Choosing moments to bound the energy of a seven-site cluster with 11 bonds in the extended Hubbard model

The seven sites have one orbital each, and the 11 bonds are 1–2–3–4–5, 1–3, 1–5, 1–6, 2–5, 2–6, 3–6 and 3–7. The Hamiltonian is H = −t Σ hᵢⱼ + U Σ nᵢ↑nᵢ↓ + V Σ (nᵢ − 1)(nⱼ − 1), where hᵢⱼ = Σσ (c†ᵢσ cⱼσ + h.c.) hops along a bond. Here t = 1, U = 12 and V = 1.5 on the bonds, so energies are in units of t.

E₀ is the lowest energy of this finite lattice model with seven electrons. Which of 12 families of constraints raise a lower bound on it most cheaply?

Bounds are rounded outwards (lower ones down, upper ones up), and in the table of candidates, shares between 1.5% and 2% are rounded down. Unless stated otherwise, gaps and percentages come from the printed numbers.

The one-electron levels are −3.559, −0.769, −0.677, 0.347, 1, 1.345 and 2.314, so seven free electrons leave an open shell, with one in the orbital at 0.347, at a total of −9.66. With the interaction, the best determinant found gives E₀ ≤ −1.6539, and a Lanczos vector of spin 1/2 over 1225 determinants gives E₀ ≤ −2.0698. Their difference, 0.4159, serves as the correlation energy.

A ground state chosen with total Sᶻ = ½ makes the matrix ⟨A†B⟩ positive semidefinite for A, B in any list of operators, and has ⟨A†(Σnᵢ − 7)⟩ = ⟨A†(Sᶻ − ½)⟩ = 0, so the least ⟨H⟩ under these conditions is a lower bound. The first list has 1, cᵢσ, nᵢ, nᵢ↑nᵢ↓, cᵢ↑cᵢ↓, the spins Sᵢ and their adjoints. Averaging over the symmetry (1↔2) leaves 223 unknown moments, and the bound is −9.0755. No state has the optimal moments found. They make site 3 empty, single and double with probabilities p₀ = 0.000, p₁ = 1.000 and p₂ = 0.000, for which Cauchy–Schwarz limits √(⟨h₁₃⟩² + ⟨h₂₃⟩² + ⟨h₃₄⟩² + ⟨h₃₆⟩² + ⟨h₃₇⟩²) to √(8p₁)(√p₀ + √p₂) = 0.00, yet they have √(0.296² + 0.296² + 0.844² + 0.784² + 1.557²) = 1.98.

At site 5 the equations of motion are
  [c₅↑, H] = −c₁↑ − c₂↑ − c₄↑ + 12n₅↓c₅↑ + φc₅↑,
  [n₅↓c₅↑, H] = 12n₅↓c₅↑ + φn₅↓c₅↑ − (n₅↓c₁↑ − S⁻₅c₁↓ + c†₁↓c₅↑c₅↓) − (n₅↓c₂↑ − S⁻₅c₂↓ + c†₂↓c₅↑c₅↓) − (n₅↓c₄↑ − S⁻₅c₄↓ + c†₄↓c₅↑c₅↓),
where φ = 1.5(n₁ − 1) + 1.5(n₂ − 1) + 1.5(n₄ − 1) is the potential of the other sites.
They suggest some of these 12 candidates, each taken together with adjoints, spin-rotated images and i ↔ j:
- Hubbard operators: nᵢ↓cᵢ↑ on the 7 sites
- spin-flip hops: c†ᵢ↑cⱼ↓ on the 11 bonds
- singlet pairs: cᵢ↑cⱼ↓ − cᵢ↓cⱼ↑ on the 11 bonds
- spin-dressed electrons: Sᶻᵢcⱼ↑ + S⁻ᵢcⱼ↓ on the 11 bonds
- charge-dressed electrons: nᵢcⱼ↑ on the 11 bonds
- pair-dressed holes: c†ⱼ↓cᵢ↑cᵢ↓ on the 11 bonds
- exchange operators: Sᵢ·Sⱼ on the 11 bonds
- spin twists: Sᵢ×Sⱼ on the 11 bonds
- distant charge dressings: nᵢcₖ↑ on the 9 pairs i, k two bonds apart
- distant pairs: cᵢσ cₖσ′ on the 9 pairs i, k two bonds apart
- two-site density matrices: ρ ⪰ 0 on the 11 bonds
- three-site density matrices: ρ ⪰ 0 on the 19 connected triples

Each round tries every candidate left. The table gives the share of the remaining gap that it closes, and in brackets the moments that it adds. Of those that close at least 2% and a third of the round's largest share, the best per added moment is kept. A row ends when its family is kept. We stop after six rounds. Figures for sets whose bounds aren't printed use unrounded values.

candidate | round 1 | round 2 | round 3 | round 4 | round 5 | round 6
Hubbard operators | 78% (94) | 65% (48)
spin-flip hops | 5% (362) | 10% (332) | 0.3% (332) | 3% (263) | 6% (209) | 4% (316)
singlet pairs | 66% (85) | 36% (70) | 1% (70) | 0% (70) | 0% (52) | 0% (52)
spin-dressed electrons | <0.1% (433) | 19% (387) | 65% (506)
charge-dressed electrons | 73% (387) | 48% (341) | 27% (445) | 50% (676)
pair-dressed holes | 46% (351) | 8% (321) | 8% (455) | 6% (698) | 17% (858) | 20% (858)
exchange operators | 0% (133) | 1% (133) | 0% (133) | 1% (115) | 0.2% (97) | 5% (59)
spin twists | 0% (103) | 10% (103) | 1% (103) | 10% (85) | 19% (85)
distant charge dressings | 14% (320) | 6% (320) | 22% (374) | 46% (725) | 18% (664) | 21% (664)
distant pairs | 12% (230) | 17% (230) | 0.2% (202) | 7% (202) | 16% (202) | 1.9% (202)
two-site density matrices | 53% (46)
three-site density matrices | 82% (2026) | 62% (1980) | 50% (1938) | 62% (1608) | 41% (1313) | 31% (1259)

round | added | moments | largest block | seconds for the kept set | E₀ ≥ | gap/correlation energy
1 | two-site density matrices | 269 | 17 | 0.1 | −5.3811 | 796%
2 | Hubbard operators | 317 | 17 | 0.2 | −3.2412 | 282%
3 | spin-dressed electrons | 823 | 27 | 0.6 | −2.4854 | 100%
4 | charge-dressed electrons | 1499 | 42 | 2.6 | −2.2757 | 50%
5 | spin twists | 1584 | 42 | 3.0 | −2.2365 | 40%
6 | distant charge dressings | 2248 | 52 | 10 | −2.2022 | 32%

The spin-dressed electrons work together with the two-site density matrices: they raise the bound by under 0.001 in round 1, but by 0.640 in round 2. Once the Hubbard operators are in, the gain from charge-dressed electrons falls from 1.580 to 0.315. Leaving one family out of the final set multiplies its gap by 1.01 (two-site density matrices), 2.5 (Hubbard operators), 6.0 (spin-dressed electrons), 1.46 (charge-dressed electrons), 1.27 (spin twists) and 1.26 (distant charge dressings).

Here are some uncertified moments of the optima found, beside the symmetry-averaged trial state's. Some spin correlations are left out.

moment | round 1 | round 2 | round 6 | trial state
⟨n₁⟩ | 1.000 | 0.998 | 1.002 | 1.004
⟨n₃⟩ | 0.999 | 1.000 | 1.002 | 1.003
⟨n₄⟩ | 1.001 | 1.002 | 1.000 | 1.001
⟨n₅⟩ | 1.000 | 1.001 | 0.997 | 0.994
⟨n₆⟩ | 1.001 | 1.002 | 0.995 | 0.993
⟨n₁↑n₁↓⟩ | 0.040 | 0.038 | 0.030 | 0.028
⟨n₃↑n₃↓⟩ | 0.041 | 0.052 | 0.041 | 0.037
⟨n₄↑n₄↓⟩ | 0.036 | 0.035 | 0.022 | 0.020
⟨n₅↑n₅↓⟩ | 0.040 | 0.042 | 0.029 | 0.024
⟨n₆↑n₆↓⟩ | 0.042 | 0.028 | 0.023 | 0.020
⟨h₁₂⟩ | 0.382 | 0.390 | 0.170 | 0.008
⟨h₁₃⟩ | 0.615 | 0.366 | 0.281 | 0.295
⟨h₁₅⟩ | 0.834 | 0.567 | 0.422 | 0.394
⟨h₁₆⟩ | 0.784 | 0.430 | 0.429 | 0.484
⟨h₃₄⟩ | 0.945 | 0.666 | 0.450 | 0.403
⟨S₁·S₂⟩ | – | – | 0.041 | 0.225
⟨S₁·S₃⟩ | – | – | −0.152 | −0.199
⟨S₁·S₅⟩ | – | – | −0.317 | −0.344
⟨S₁·S₆⟩ | – | – | −0.342 | −0.458

The mean occupations per one-electron orbital, each rounded on its own, are:

level | round 1 | round 2 | round 6 | trial state
−3.559 | 1.954 | 1.768 | 1.579 | 1.552
−0.769 | 1.672 | 1.326 | 1.243 | 1.176
−0.677 | 1.630 | 1.308 | 1.248 | 1.223
0.347 | 0.604 | 0.922 | 0.863 | 0.842
1.000 | 0.808 | 0.803 | 0.917 | 1.000
1.345 | 0.277 | 0.539 | 0.665 | 0.710
2.314 | 0.055 | 0.335 | 0.486 | 0.497

With the multipliers checked in interval arithmetic, the families kept give −2.2022 ≤ E₀ ≤ −2.0698. For other values of V, here is the bracket with the first list and Hubbard operators, and the share of it that one more family closes. Families that would need 1800 moments or more in the original model are left out.

V | 0 | 3 | 6 | 12
E₀ ≤ | −1.847 | −2.348 | −3.985 | −36.791
E₀ ≥ | −2.938 | −4.643 | −10.355 | −39.595
spin-flip hops | 0% | 0.1% | 1% | 37%
singlet pairs | 4% | 2% | 1% | 17%
spin-dressed electrons | 84% | 43% | 6% | 8%
charge-dressed electrons | 14% | 51% | 66% | 92%
pair-dressed holes | 5% | 16% | 15% | 47%
exchange operators | 0% | 0% | 0% | 0%
spin twists | 0% | 0% | 0% | 0%
distant charge dressings | 0.3% | 44% | 56% | 83%
distant pairs | 0% | 0% | 0% | 2%
two-site density matrices | 19% | 27% | 38% | 59%